Ising chain, with J₁, J₂, J₄, K, L and h

An infinite chain has spins σ = ±1. The energy is the sum over i of w = J₁σᵢ₋₁σᵢ + J₂σᵢ₋₂σᵢ + J₄σᵢ₋₄σᵢ + Kσᵢ₋₃σᵢ₋₂σᵢ₋₁σᵢ + Lσᵢ₋₄σᵢ₋₂σᵢ − hσᵢ. Bound the least energy per site, E₀, over all sequences, for (J₁, J₂, J₄, K, L, h) = (2, −1, 2, −2, 2, 1) and (−4, 2, −2, 1, 2, 2).

A sequence is a walk v → v′ on 16 states, the last four symbols, and w(x) is the cost of appending x. For any function u, u(v′) − u(v) telescopes, so E₀ ≥ min [w + u(v′) − u(v)] over all steps. Any cycle's mean cost is an upper bound, and the best u reaches the minimum mean cycle.

For (2, −1, 2, −2, 2, 1), no step is cheaper than appending + to −−+−, so E₀ ≥ −2 − 1 − 2 − 2 − 2 − 1 = −10.

v | w(+) | w(−)
++++ | 2 | −2
+++− | 2 | −2
++−+ | 4 | −4
++−− | −4 | 4
+−++ | 6 | −6
+−+− | −2 | 2
+−−+ | 0 | 0
+−−− | 0 | 0
−+++ | −6 | 6
−++− | −6 | 6
−+−+ | 4 | −4
−+−− | −4 | 4
−−++ | −2 | 2
−−+− | −10 | 10
−−−+ | 0 | 0
−−−− | 0 | 0

Write the state as abde. A linear program finds the best polynomial u of each degree.
Karp's algorithm finds the cycle (+−+−−), which gives E₀ ≤ −16/5. Gaps are relative to the full range of the energy per site, from the minimum to the maximum mean cycle, 77/10.
Degree 1, 4 coefficients: u = 3b/2 gives E₀ ≥ −7, a gap of 49%.
Degree 2, 10 coefficients: u = (17a + 13b − 7d + e + 5ad − 12ae + 20bd + 13be)/14 gives E₀ ≥ −32/7, a gap of 18%.
Degree 3, 14 coefficients: u = (2a + 2b − d − ab + ad − ae + 2bd + 2be + abe)/2 gives E₀ ≥ −4, a gap of 10%.
Degree 4, 15 coefficients: u = (9a + 9b − d + 5e − 8ab + 5ad − 10bd + 3be − 18de + 10abe + 6abde)/10 gives E₀ ≥ −16/5. Then no excess Δ = w + u(v′) − u(v) + 16/5 is negative:

v | u | Δ(+) | Δ(−)
++++ | 1 | 26/5 | 0
+++− | −1/5 | 10 | 0
++−+ | 23/5 | 8/5 | 0
++−− | −7/5 | 8/5 | 32/5
+−++ | −1 | 34/5 | 0
+−+− | 27/5 | 2/5 | 0
+−−+ | 1 | 0 | 0
+−−− | −11/5 | 24/5 | 0
−+++ | −17/5 | 8/5 | 62/5
−++− | 9/5 | 0 | 6
−+−+ | 23/5 | 8/5 | 0
−+−− | 1/5 | 0 | 24/5
−−++ | −11/5 | 0 | 46/5
−−+− | −11/5 | 0 | 78/5
−−−+ | −3/5 | 8/5 | 8/5
−−−− | −27/5 | 8 | 16/5

Δ vanishes along −+−− → +−−+ → −−+− → −+−+ → +−+− → −+−−, which repeats (+−+−−), so E₀ = (J₂ + K + h − 3J₁ − 3J₄ − L)/5 = −16/5. No other cycle ties. A cheapest fault, …(+−+−−) +−+−+−− (+−+−−)…, pays 2/5 on +−+− → −+−+. Now vary J₂ alone. As E₀ is concave, certificates at the crossings and limits (not shown) prove the whole table.

a ground state | E₀ | range
(+−) | J₂ − 2 | J₂ ≤ −5/4
(+−+−−) | (J₂ − 15)/5 | −5/4 ≤ J₂ ≤ 0
(++−) | (−9 − J₂)/3 | 0 ≤ J₂ ≤ 9/2
(++−−) | −J₂ | J₂ ≥ 9/2

For (−4, 2, −2, 1, 2, 2), no step is cheaper than appending + to ++−+, so E₀ ≥ −4 − 2 − 2 − 1 − 2 − 2 = −13.

v | w(+) | w(−)
++++ | −3 | 3
+++− | 3 | −3
++−+ | −13 | 13
++−− | −3 | 3
+−++ | −5 | 5
+−+− | 5 | −5
+−−+ | −11 | 11
+−−− | −5 | 5
−+++ | −3 | 3
−++− | 3 | −3
−+−+ | −5 | 5
−+−− | 5 | −5
−−++ | −5 | 5
−−+− | 5 | −5
−−−+ | −3 | 3
−−−− | 3 | −3

Karp's algorithm finds the cycle (+++−−), which gives E₀ ≤ −19/5. Gaps are relative to the full range, 44/5.
Degree 1, 4 coefficients: u = −3a − 2b gives E₀ ≥ −9, a gap of 59%.
Degree 2, 10 coefficients: u = (d + e + 4ab + 5ad + 12bd + 16de − 9a − 5b)/5 gives E₀ ≥ −19/5. Then no excess Δ = w + u(v′) − u(v) + 19/5 is negative:

v | u | Δ(+) | Δ(−)
++++ | 5 | 4/5 | 0
+++− | −9/5 | 0 | 0
++−+ | −43/5 | 0 | 96/5
++−− | −13/5 | 0 | 12
+−++ | 3/5 | 16/5 | 32/5
+−+− | −31/5 | 52/5 | 32/5
+−−+ | −17/5 | 0 | 76/5
+−−− | 13/5 | 0 | 16
−+++ | 5 | 4/5 | 0
−++− | −9/5 | 0 | 0
−+−+ | −23/5 | 4 | 36/5
−+−− | 7/5 | 4 | 0
−−++ | 19/5 | 0 | 16/5
−−+− | −3 | 36/5 | 16/5
−−−+ | 19/5 | 4/5 | 0
−−−− | 49/5 | 4/5 | 4/5

Δ vanishes along ++−− → +−−+ → −−++ → −+++ → +++− → ++−−, which repeats (+++−−), so E₀ = (J₁ − 3J₂ + J₄ + K − 3L − h)/5 = −19/5. No other cycle ties. A cheapest fault, …(+++−−) ++++−− (+++−−)…, pays 4/5 on −+++ → ++++. Now vary J₄ alone.

a ground state | E₀ | range
(+) | J₄ − 1 | J₄ ≤ −3
(+++−−) | (J₄ − 17)/5 | −3 ≤ J₄ ≤ −7/4
(++++−−) | (−13 − J₄)/3 | −7/4 ≤ J₄ ≤ 11/4
(++++−−−) | (−23 − 5J₄)/7 | 11/4 ≤ J₄ ≤ 9/2
(++++−−−−) | −2 − J₄ | J₄ ≥ 9/2